Five pairs in 10 evenly spaced levels, with constant pairing

A grain has 10 twofold levels at ε₁, …, ε₁₀ = 0, 1, …, 9. With b_i† creating a pair in level i and n_i = b_i†b_i = 0 or 1, H = Σ 2ε_i n_i − Σ G_ij b_i†b_j, where G_ij = 0.5 for all i and j. Bound the lowest energy E of 10 electrons that are all paired (252 states).

Bounds are rounded outwards (lower ones down, upper ones up). Gaps come from the printed numbers.

The best single filling of five levels gives E ≤ 20 − 2.5 = 17.5. Second-order perturbation theory lowers that by 0.5²/2 + 0.5²/4 + 0.5²/4 + 0.5²/6 + … (25 terms) ≈ 0.807, to 16.693, which the bounds below show to be over E. ⟨H⟩ is linear in the positive matrix P_ij = ⟨b_i†b_j⟩ of trace 5, and a single pair's energies are ≥ −1.13, 1.36, 3.45, 5.51, …, so E ≥ 5·(−1.13) = −5.65. Yang's cap of 5·6/10 = 3 on P's eigenvalues gives E ≥ 3·(−1.13) + 2·1.36 ≥ −0.67.

Projected BCS gives E ≤ 15.954 and diagonalization gives E ≤ 15.902, a gain of 1.598 on the single filling, and gaps are shares of that. Minimizing ⟨H⟩ under more and more conditions that every state obeys (⪰ 0 marks a Gram matrix) gives lower bounds:
(1) P ⪰ 0, ⟨n_i⟩ ≤ 1 and Σ⟨n_i⟩ = 5 (55 moments, 5 s): E ≥ 2.828, gap 818%. This optimum has |P(1,2)| = 1.00, above √((1 − ⟨n₁⟩)(1 − ⟨n₂⟩)) = √((1 − 1.00)(1 − 1.00)), which (2) forbids.
(2) Holes, ⟨b_i b_j†⟩ ⪰ 0 (55 moments, 30 ms): E ≥ 15.274, gap 39%.
(3) Positive density matrices for all 45 sets of two levels (100 moments, 0.1 s): E ≥ 15.274, no gain to these digits.
(4) ⟨n_i n_j⟩ ⪰ 0 and Σ_j ⟨n_i n_j⟩ = 5⟨n_i⟩ (100 moments, 0.1 s): E ≥ 15.811, gap 5.7%.
(5) The 20 matrices ⟨m b_i†b_j + (1 − m) b_j b_i†⟩ ⪰ 0, with m = n_k or 1 − n_k and i, j ≠ k (100 moments, 0.2 s): E ≥ 15.811, no gain to these digits.
(6) Both halves of (5) separately, with Σ_(k≠i,j) ⟨n_k b_i†b_j⟩ = 4 P_ij for i ≠ j (460 moments, 0.4 s): E ≥ 15.826, gap 4.8%.
At (5), dropping (2) gives 15.759, (3) gives 15.326 and (4) gives 15.575.

Some of the moments at some of these optima (uncertified), beside the trial states':
optimum | (1) | (2) | (4) | (6) | projected BCS | diagonalization
⟨n₁⟩ | 1.00 | 0.95 | 0.97 | 0.97 | 0.98 | 0.98
⟨n₂⟩ | 1.00 | 0.92 | 0.96 | 0.96 | 0.96 | 0.96
⟨n₃⟩ | 1.00 | 0.85 | 0.94 | 0.94 | 0.94 | 0.94
⟨n₄⟩ | 1.00 | 0.72 | 0.89 | 0.89 | 0.90 | 0.90
⟨n₅⟩ | 0.45 | 0.60 | 0.76 | 0.76 | 0.78 | 0.77
⟨n₆⟩ | 0.22 | 0.40 | 0.24 | 0.24 | 0.22 | 0.23
⟨n₇⟩ | 0.13 | 0.28 | 0.11 | 0.11 | 0.10 | 0.10
⟨n₈⟩ | 0.09 | 0.15 | 0.06 | 0.06 | 0.06 | 0.06
⟨n₉⟩ | 0.06 | 0.08 | 0.04 | 0.04 | 0.04 | 0.04
⟨n₁₀⟩ | 0.05 | 0.05 | 0.03 | 0.03 | 0.02 | 0.02
P(5,1) | 0.67 | 0.14 | 0.07 | 0.07 | 0.07 | 0.07
P(5,4) | 0.67 | 0.34 | 0.13 | 0.13 | 0.14 | 0.13
P(5,6) | 0.32 | 0.47 | 0.35 | 0.34 | 0.29 | 0.31
P(5,7) | 0.24 | 0.38 | 0.21 | 0.21 | 0.20 | 0.20
P(5,10) | 0.14 | 0.16 | 0.09 | 0.10 | 0.10 | 0.10
P's top eigenvalue | 5.00 | 2.35 | 1.56 | 1.56 | 1.51 | 1.52

So E is 15.826 to 15.902, with the lower bound from step (6), whose own certificate isn't printed. Other sectors are bounded by separate runs of step (6) and of the trial states. With levels 5 and 6 blocked by single electrons (energy 4 + 5) and four pairs in the rest, the total is 18.496 to 18.503. Breaking that pair changes the energy by 2.594 to 2.677, against 1 without interaction. With levels 4 and 6 blocked by single electrons (energy 3 + 5) and four pairs in the rest, the total is 19.411 to 19.420. Breaking that pair changes the energy by 3.509 to 3.594, against 2 without interaction.